From DQG towards DQG+T1+T2, one inequality at a time: Te₂⁻, (9e, 6o)

The bond length is set to 2.68 Å. H is the Coulomb Hamiltonian of 9 electrons in the 6 natural orbitals of a ²B₂g CASSCF/def2-TZVP (core potential on Te) solution, with 20 inner orbitals (5 ag, 1 b₁g, 2 b₂g, 2 b₃g, 1 au, 5 b₁u, 2 b₂u, 2 b₃u) kept full. This finite model is defined by its integrals in double precision, and its lower bounds say nothing about the continuum.

Orbitals (D2h labels; main atomic weights):
1 (b₂u): π; Te 5p 98%
2 (b₃g): π*; Te 5p 98%
3 (b₃u): π; Te 5p 99%
4 (ag): σ; Te 5p 96%
5 (b₂g): π*; Te 5p 98%
6 (b₁u): σ*; Te 5p 89%, Te 5s 8%

The determinant Φ with occupations |222210⟩ and unpaired spins up lies at −534.0882 hartree. E is H's lowest doublet eigenvalue, in millihartree (mEh) from there, and −E will be called the correlation energy. Starting from the DQG lower bound, how much does each short violated inequality of type T1 or T2 buy?

Energy bounds are rounded outwards (lower ones down, upper ones up). The gaps and percentages that follow come from the printed numbers, and are rounded up where marked ≤.

⟨H⟩ is linear in the one- and two-electron density matrices (the moments), so its minimum under conditions that every state obeys is a lower bound, here certified in interval arithmetic. The minimizing moments are called the optimum. With annihilators a, occupations n = a†a and their total N, ⟨B†B⟩ ≥ 0 for any linear combination B of monomials aa (D), a†a† (Q) or a†a (G). For aaa (T1) or a†aa (T2), the three-electron terms cancel in ⟨B†B + BB†⟩ ≥ 0. With S_z = S = 1/2, the sum rules are ⟨X(N↑ − 5)⟩ = ⟨X(N↓ − 4)⟩ = ⟨XS₊⟩ = 0 for X = 1 or a†a.

Full CI (9 ²B₂g functions) gives a state Ψ with the leading weights |222210⟩ 0.955, |221121⟩ 0.029, |222012⟩ 0.013, |202212⟩ 0.00097, |220212⟩ 0.00077, |022212⟩ 0.00030 and occupations 1.999, 1.998, 1.969, 1.944, 1.030, 0.061. Ψ proves E ≤ −26.3198 and is numerically exact, so a lower bound's gap to that is its own slack. DQG gives E ≥ −27.283, a gap of 3.7% of the correlation energy, and DQG+T1+T2 gives E ≥ −26.3199 (≤ 0.00038%, in 1.4 s). Each step below finds a few monomials that expose a violation in the last optimum, imposes the condition on all their combinations (a small block of its matrix), and minimizes again. Progress is given as a share of the way from DQG to DQG+T1+T2. Moments are uncertified, and those of the DQG optimum include the occupations 1.999, 1.997, 1.966, 1.937, 1.034, 0.067.

Step 1. The optimum violates T2 on orbitals 3 [π], 4 [σ], 5 [π*] and 6 [σ*]. Take B₁ = a†₄↑a₆↓a₅↓ and B₂ = a†₄↑a₄↓a₃↓ (braces are anticommutators).
rounded mean of | Ψ | DQG
{B₁†, B₁} = (1−n₄↑)n₅↓n₆↓ + n₄↑(1−n₅↓)(1−n₆↓) = n₄↑ − n₄↑n₅↓ − n₄↑n₆↓ + n₅↓n₆↓ | 0.9549 | 0.9515
{B₂†, B₂} = n₃↓(1−n₄↑)n₄↓ + (1−n₃↓)n₄↑(1−n₄↓) | 0.0115 | 0.0123
{B₁†, B₂} = [(1−n₄↑) + n₄↑]a†₅↓a†₆↓a₄↓a₃↓ = a†₅↓a†₆↓a₄↓a₃↓ | −0.1050 | −0.1125
For B = B₁ + 8B₂, the last column gives ⟨B†B + BB†⟩ = 0.9515 + 64×0.0123 − 16×0.1125 = −0.0613, against 0.0109 in Ψ. Then E ≥ −27.272, up by 0.011, and 1.1% of the way.

Step 2. The optimum violates T2 on orbitals 3 [π], 4 [σ], 5 [π*] and 6 [σ*]. Take B₁ = a†₆↑a₄↓a₃↓ and B₂ = a†₄↑a₅↓a₄↓.
rounded mean of | Ψ | after step 1
{B₁†, B₁} = n₃↓n₄↓(1−n₆↑) + (1−n₃↓)(1−n₄↓)n₆↑ = n₆↑ + n₃↓n₄↓ − n₃↓n₆↑ − n₄↓n₆↑ | 0.9549 | 0.9525
{B₂†, B₂} = (1−n₄↑)n₄↓n₅↓ + n₄↑(1−n₄↓)(1−n₅↓) | 0.0174 | 0.0181
{B₁†, B₂} = [n₄↓ + (1−n₄↓)]a†₃↓a†₄↑a₆↑a₅↓ = a†₃↓a†₄↑a₆↑a₅↓ | −0.1287 | −0.1362
In the last column the cross term's size exceeds the Cauchy–Schwarz limit √(0.9525×0.0181) = 0.1313. For B = B₁ + 6B₂, ⟨B†B + BB†⟩ = 0.9525 + 36×0.0181 − 12×0.1362 = −0.0303, against 0.0369 in Ψ. Then E ≥ −27.222, up by 0.050, and 6.3% of the way.

Step 3. The optimum violates T2 on orbitals 3 [π], 4 [σ], 5 [π*] and 6 [σ*]. Take B₁ = a†₄↑a₆↓a₅↓ and B₂ = a†₆↑a₆↓a₃↓.
rounded mean of | Ψ | after step 2
{B₁†, B₁} = (1−n₄↑)n₅↓n₆↓ + n₄↑(1−n₅↓)(1−n₆↓) = n₄↑ − n₄↑n₅↓ − n₄↑n₆↓ + n₅↓n₆↓ | 0.9549 | 0.9522
{B₂†, B₂} = n₃↓(1−n₆↑)n₆↓ + (1−n₃↓)n₆↑(1−n₆↓) | 0.0174 | 0.0178
{B₁†, B₂} = −[n₆↓ + (1−n₆↓)]a†₅↓a†₆↑a₄↑a₃↓ = −a†₅↓a†₆↑a₄↑a₃↓ | 0.1287 | 0.1350
In the last column the cross term's size exceeds the Cauchy–Schwarz limit √(0.9522×0.0178) = 0.1302. For B = B₁ − 7B₂, ⟨B†B + BB†⟩ = 0.9522 + 49×0.0178 − 14×0.1350 = −0.0656, against 0.0057 in Ψ. Then E ≥ −27.164, up by 0.058, and 12% of the way.

Step 4. The optimum violates T2 on orbitals 3 [π], 4 [σ], 5 [π*] and 6 [σ*]. Take B₁ = a†₆↑a₄↓a₃↓ and B₂ = a†₆↑a₆↓a₅↓.
rounded mean of | Ψ | after step 3
{B₁†, B₁} = n₃↓n₄↓(1−n₆↑) + (1−n₃↓)(1−n₄↓)n₆↑ = n₆↑ + n₃↓n₄↓ − n₃↓n₆↑ − n₄↓n₆↑ | 0.9549 | 0.9530
{B₂†, B₂} = n₅↓(1−n₆↑)n₆↓ + (1−n₅↓)n₆↑(1−n₆↓) | 0.0115 | 0.0113
{B₁†, B₂} = [(1−n₆↑) + n₆↑]a†₃↓a†₄↓a₆↓a₅↓ = a†₃↓a†₄↓a₆↓a₅↓ | −0.1050 | −0.1113
For B = B₁ + 7B₂, the last column gives ⟨B†B + BB†⟩ = 0.9530 + 49×0.0113 − 14×0.1113 = −0.0515, against 0.0484 in Ψ. Then E ≥ −27.119, up by 0.045, and 17% of the way.

Step 5. The optimum violates T2 on orbitals 3 [π], 4 [σ] and 6 [σ*]. Take B₁ = a†₆↓a₄↑a₃↓ and B₂ = a†₄↓a₆↑a₃↓.
rounded mean of | Ψ | after step 4
{B₁†, B₁} = n₃↓n₄↑(1−n₆↓) + (1−n₃↓)(1−n₄↑)n₆↓ = n₆↓ + n₃↓n₄↑ − n₃↓n₆↓ − n₄↑n₆↓ | 0.9555 | 0.9532
{B₂†, B₂} = n₃↓(1−n₄↓)n₆↑ + (1−n₃↓)n₄↓(1−n₆↑) | 0.0140 | 0.0132
{B₁†, B₂} = −[n₃↓ + (1−n₃↓)]a†₄↑a†₄↓a₆↓a₆↑ = −a†₄↑a†₄↓a₆↓a₆↑ | 0.1132 | 0.1187
In the last column the cross term's size exceeds the Cauchy–Schwarz limit √(0.9532×0.0132) = 0.1122. For B = B₁ − 7B₂, ⟨B†B + BB†⟩ = 0.9532 + 49×0.0132 − 14×0.1187 = −0.0618, against 0.0567 in Ψ. Then E ≥ −27.083, up by 0.036, and 21% of the way.

Step 6. The optimum violates T2 on orbitals 3 [π], 4 [σ], 5 [π*] and 6 [σ*]. Take B₁ = a†₃↑a₅↓a₄↓ and B₂ = a†₄↑a₆↓a₄↓.
rounded mean of | Ψ | after step 5
{B₁†, B₁} = (1−n₃↑)n₄↓n₅↓ + n₃↑(1−n₄↓)(1−n₅↓) = n₃↑ − n₃↑n₄↓ − n₃↑n₅↓ + n₄↓n₅↓ | 0.0134 | 0.0133
{B₂†, B₂} = (1−n₄↑)n₄↓n₆↓ + n₄↑(1−n₄↓)(1−n₆↓) | 0.0006 | 0.0001
{B₁†, B₂} = −[n₄↓ + (1−n₄↓)]a†₄↑a†₅↓a₆↓a₃↑ = −a†₄↑a†₅↓a₆↓a₃↑ | 0.0028 | 0.0037
In the last column the cross term's size exceeds the Cauchy–Schwarz limit √(0.0133×0.0001) = 0.0012. For B = B₁ − 3B₂, ⟨B†B + BB†⟩ = 0.0133 + 9×0.0001 − 6×0.0037 = −0.0080, against 0.0020 in Ψ. Then E ≥ −27.036, up by 0.047, and 26% of the way.

Step 7. The optimum violates T2 on orbitals 3 [π], 4 [σ], 5 [π*] and 6 [σ*]. Take B₁ = a†₆↑a₄↓a₃↓, B₂ = a†₄↑a₆↓a₃↓ and B₃ = a†₆↑a₆↓a₅↓.
rounded mean of | Ψ | after step 6
{B₁†, B₁} = n₃↓n₄↓(1−n₆↑) + (1−n₃↓)(1−n₄↓)n₆↑ = n₆↑ + n₃↓n₄↓ − n₃↓n₆↑ − n₄↓n₆↑ | 0.9549 | 0.9526
{B₂†, B₂} = n₃↓(1−n₄↑)n₆↓ + (1−n₃↓)n₄↑(1−n₆↓) | 0.0134 | 0.0144
{B₃†, B₃} = n₅↓(1−n₆↑)n₆↓ + (1−n₅↓)n₆↑(1−n₆↓) | 0.0115 | 0.0125
{B₁†, B₂} = −[n₃↓ + (1−n₃↓)]a†₄↑a†₄↓a₆↓a₆↑ = −a†₄↑a†₄↓a₆↓a₆↑ | 0.1132 | 0.1180
{B₁†, B₃} = [(1−n₆↑) + n₆↑]a†₃↓a†₄↓a₆↓a₅↓ = a†₃↓a†₄↓a₆↓a₅↓ | −0.1050 | −0.1092
{B₂†, B₃} = [n₆↓ + (1−n₆↓)]a†₃↓a†₆↑a₅↓a₄↑ = a†₃↓a†₆↑a₅↓a₄↑ | −0.0124 | −0.0123
For B = B₁ − 4B₂ + 4B₃, the last column gives ⟨B†B + BB†⟩ = 0.9526 + 16×0.0144 + 16×0.0125 − 8×0.1180 − 8×0.1092 + 32×0.0123 = −0.0410, against 0.0045 in Ψ. Then E ≥ −26.950, up by 0.086, and 35% of the way.

Step 8. The optimum violates T2 on orbitals 3 [π], 4 [σ], 5 [π*] and 6 [σ*]. Take B₁ = a†₆↓a₄↑a₃↓, B₂ = a†₆↓a₆↑a₅↓ and B₃ = a†₄↓a₆↑a₃↓.
rounded mean of | Ψ | after step 7
{B₁†, B₁} = n₃↓n₄↑(1−n₆↓) + (1−n₃↓)(1−n₄↑)n₆↓ = n₆↓ + n₃↓n₄↑ − n₃↓n₆↓ − n₄↑n₆↓ | 0.9555 | 0.9527
{B₂†, B₂} = n₅↓n₆↑(1−n₆↓) + (1−n₅↓)(1−n₆↑)n₆↓ | 0.0179 | 0.0176
{B₃†, B₃} = n₃↓(1−n₄↓)n₆↑ + (1−n₃↓)n₄↓(1−n₆↑) | 0.0140 | 0.0145
{B₁†, B₂} = [(1−n₆↓) + n₆↓]a†₃↓a†₄↑a₆↑a₅↓ = a†₃↓a†₄↑a₆↑a₅↓ | −0.1287 | −0.1319
{B₁†, B₃} = −[n₃↓ + (1−n₃↓)]a†₄↑a†₄↓a₆↓a₆↑ = −a†₄↑a†₄↓a₆↓a₆↑ | 0.1132 | 0.1177
{B₂†, B₃} = [n₆↑ + (1−n₆↑)]a†₄↓a†₅↓a₆↓a₃↓ = a†₄↓a†₅↓a₆↓a₃↓ | −0.0153 | −0.0141
For B = B₁ + 4B₂ − 3B₃, the last column gives ⟨B†B + BB†⟩ = 0.9527 + 16×0.0176 + 9×0.0145 − 8×0.1319 − 6×0.1177 + 24×0.0141 = −0.0582, against 0.0263 in Ψ. Then E ≥ −26.880, up by 0.070, and 42% of the way.

Some later steps, taken in the same way:
step | type | the block's lowest eigenvalue | E ≥ | of the way | gap over −E
10 | T2 | −0.00037 | −26.843 | 46% | 2.0%
15 | T2 | −0.00021 | −26.734 | 57% | 1.6%
20 | T2 | −0.00017 | −26.703 | 60% | 1.5%
30 | T2 | −0.00010 | −26.685 | 62% | 1.4%
40 | T2 | −0.000037 | −26.664 | 64% | 1.3%

At step 10, withdrawing the block of step 1, 2, 3, 4, 5, 6, 7 or 8 would cost 0.024, 0.013, 0.026, under 0.001, under 0.001, 0.045, 0.130 or 0.072 mEh. After step 40, the whole matrix still has an eigenvalue of −0.0012 in T2.